Which solvable potential comes closest to a potential that changes its power?

In the continuum in three dimensions, H = −∇² + V(r) (ħ = 1, mass ½), with V(r) = 30r⁴/(1 + r²). With n radial nodes, bound the levels (n = 0, ℓ = 0), (n = 0, ℓ = 1), (n = 0, ℓ = 2) and (n = 1, ℓ = 1) by pointwise comparison with solvable potentials. Errors, in brackets, are relative to the kinetic energy.

Bounds are rounded outwards (lower ones down, upper ones up). Errors and the gap come from the printed numbers.

Let U be V plus the centrifugal term. If U − W ≥ c everywhere, min–max puts each level above c plus W's level, and U − W ≤ c puts it below. Each c is proved in interval arithmetic, for rounded parameters. Only some of the forms tried are listed. On each side the last is the best, leaving aside any that barely improves on a simpler one. Errors are measured from the middle of the node count's interval.

For n = 0, ℓ = 0, U = 30r⁴/(1 + r²), and a validated node count gives 9.928 < E < 9.929, with a kinetic energy near 6.12.
- The oscillator form, W = s(s − 1)/r² + b²r², has the level b(4n + 2s + 1). With s = 1 and b = 3.82: W = 14.5924r² and U − W ≥ −2.409, tightest at r ≈ 0.63. Adding 3.82·3 ≈ 11.460 gives E ≥ 9.05 (14%).
- From below, the search found no gain from moving s away from 1 in the oscillator form.
- Pseudoharmonic, with s = 1.45 and b = 5.48: W = 0.6525/r² + 30.0304r² and U − W ≤ −8.201, tightest at r ≈ 0.41. Adding 5.48·3.9 ≈ 21.372 gives E ≤ 13.18 (53%).
- The trigonometric Rosen–Morse form, W = s(s − 1)α²/sin²(αr) − bα cot(αr), has the level −b²/(2n + 2s)² + α²(n + s)² inside a wall at π/α. With α = 2.4, s = 1.42 and b = 3.13: W = 3.435264/sin²(2.4r) − 7.512 cot(2.4r) and U − W ≤ 0.968, tightest at r ≈ 0.33 and 0.86. Adding 3.408² − (3.13/2.84)² ≈ 10.400 gives E ≤ 11.37 (24%).
The gap is 38%. This is how far the two best curves lie from U:
r | 0.16 | 0.32 | 0.55 | 0.8 | 1.1
probability inside r | 2% | 15% | 50% | 84% | 98%
oscillator, below | 2.05 | 1.20 | 0.10 | 0.56 | 4.63
trigonometric Rosen–Morse, above | 6.83 | 0.02 | 0.60 | 0.10 | 9.65

For n = 0, ℓ = 1, U = 30r⁴/(1 + r²) + 2/r², and a validated node count gives 18.030 < E < 18.031, with a kinetic energy near 11.0.
- Oscillator, with s = 2 and b = 4.25: W = 2/r² + 18.0625r² and U − W ≥ −4.09, tightest at r ≈ 0.77. Adding 4.25·5 ≈ 21.250 gives E ≥ 17.16 (7.9%).
- Pseudoharmonic, with s = 2.65 and b = 5.48: W = 4.3725/r² + 30.0304r² and U − W ≤ −14.51, tightest at r ≈ 0.63. Adding 5.48·6.3 ≈ 34.52 gives E ≤ 20.1 (19%).
- Trigonometric Rosen–Morse, with α = 1.8, s = 2.65 and b = 8.47: W = 14.1669/sin²(1.8r) − 15.246 cot(1.8r) and U − W ≤ −1.489, tightest at r ≈ 0.50 and 0.99. Adding 4.77² − (8.47/5.3)² ≈ 20.199 gives E ≤ 18.71 (6.2%).

For n = 0, ℓ = 2, U = 30r⁴/(1 + r²) + 6/r², and a validated node count gives 26.768 < E < 26.769, with a kinetic energy near 16.1.
- Oscillator, with s = 3 and b = 4.52: W = 6/r² + 20.4304r² and U − W ≥ −5.683, tightest at r ≈ 0.88. Adding 4.52·7 ≈ 31.640 gives E ≥ 25.95 (5.1%).
- The Morse form, W = α²b²(e^(−2α(r − s)) − 2e^(−α(r − s))), has the level −α²(b − n − ½)² if b > n + ½, on the whole line, which only lowers it. With α = 0.97, s = 0.761 and b = 10.6: W = 105.719524[e^(−1.94(r − 0.761)) − 2e^(−0.97(r − 0.761))] and U − W ≥ 122.182, tightest at r ≈ 0.57 and 1.0. Adding −(0.97·10.1)² ≈ −95.981 gives E ≥ 26.20 (3.5%).
- Pseudoharmonic, with s = 3.74 and b = 5.48: W = 10.2476/r² + 30.0304r² and U − W ≤ −18.34, tightest at r ≈ 0.78. Adding 5.48·8.48 ≈ 46.47 gives E ≤ 28.2 (8.9%).
- Trigonometric Rosen–Morse, with α = 1.5, s = 3.95 and b = 16.5: W = 26.218125/sin²(1.5r) − 24.75 cot(1.5r) and U − W ≤ −3.513, tightest at r ≈ 0.64 and 1.1. Adding 5.925² − (16.5/7.9)² ≈ 30.7433 gives E ≤ 27.24 (2.9%).

For n = 1, ℓ = 1, U = 30r⁴/(1 + r²) + 2/r², and a validated node count gives 37.16 < E < 37.17, with a kinetic energy near 21.8.
- Morse, with α = 0.98, s = 0.626 and b = 10.9: W = 114.105124[e^(−1.96(r − 0.626)) − 2e^(−0.98(r − 0.626))] and U − W ≥ 119.8, tightest at r ≈ 0.34 and 1.2. Adding −(0.98·9.4)² ≈ −84.86 gives E ≥ 34.9 (10%).
- Oscillator, with s = 2 and b = 4.71: W = 2/r² + 22.1841r² and U − W ≥ −7.2, tightest at r ≈ 0.98. Adding 4.71·9 ≈ 42.39 gives E ≥ 35.1 (9.5%).
- Oscillator, with s = 2 and b = 5.48: W = 2/r² + 30.0304r² and U − W ≤ 0, tightest at r = 0. Adding 5.48·9 ≈ 49.32 gives E ≤ 49.4 (56%).
- Pseudoharmonic, with s = 2.66 and b = 5.48: W = 4.4156/r² + 30.0304r² and U − W ≤ −14.62, tightest at r ≈ 0.63. Adding 5.48·10.32 ≈ 56.55 gives E ≤ 42.0 (22%).
- Trigonometric Rosen–Morse, with α = 1.6, s = 2.78 and b = 12.8: W = 12.667904/sin²(1.6r) − 20.48 cot(1.6r) and U − W ≤ 5.2, tightest at r ≈ 0.42 and 1.2. Adding 6.048² − (12.8/7.56)² ≈ 33.71 gives E ≤ 39.0 (8.4%).

By these comparisons, the step from (n = 0, ℓ = 2) up to (n = 1, ℓ = 1) is between 7.8 and 12.8, which proves their order.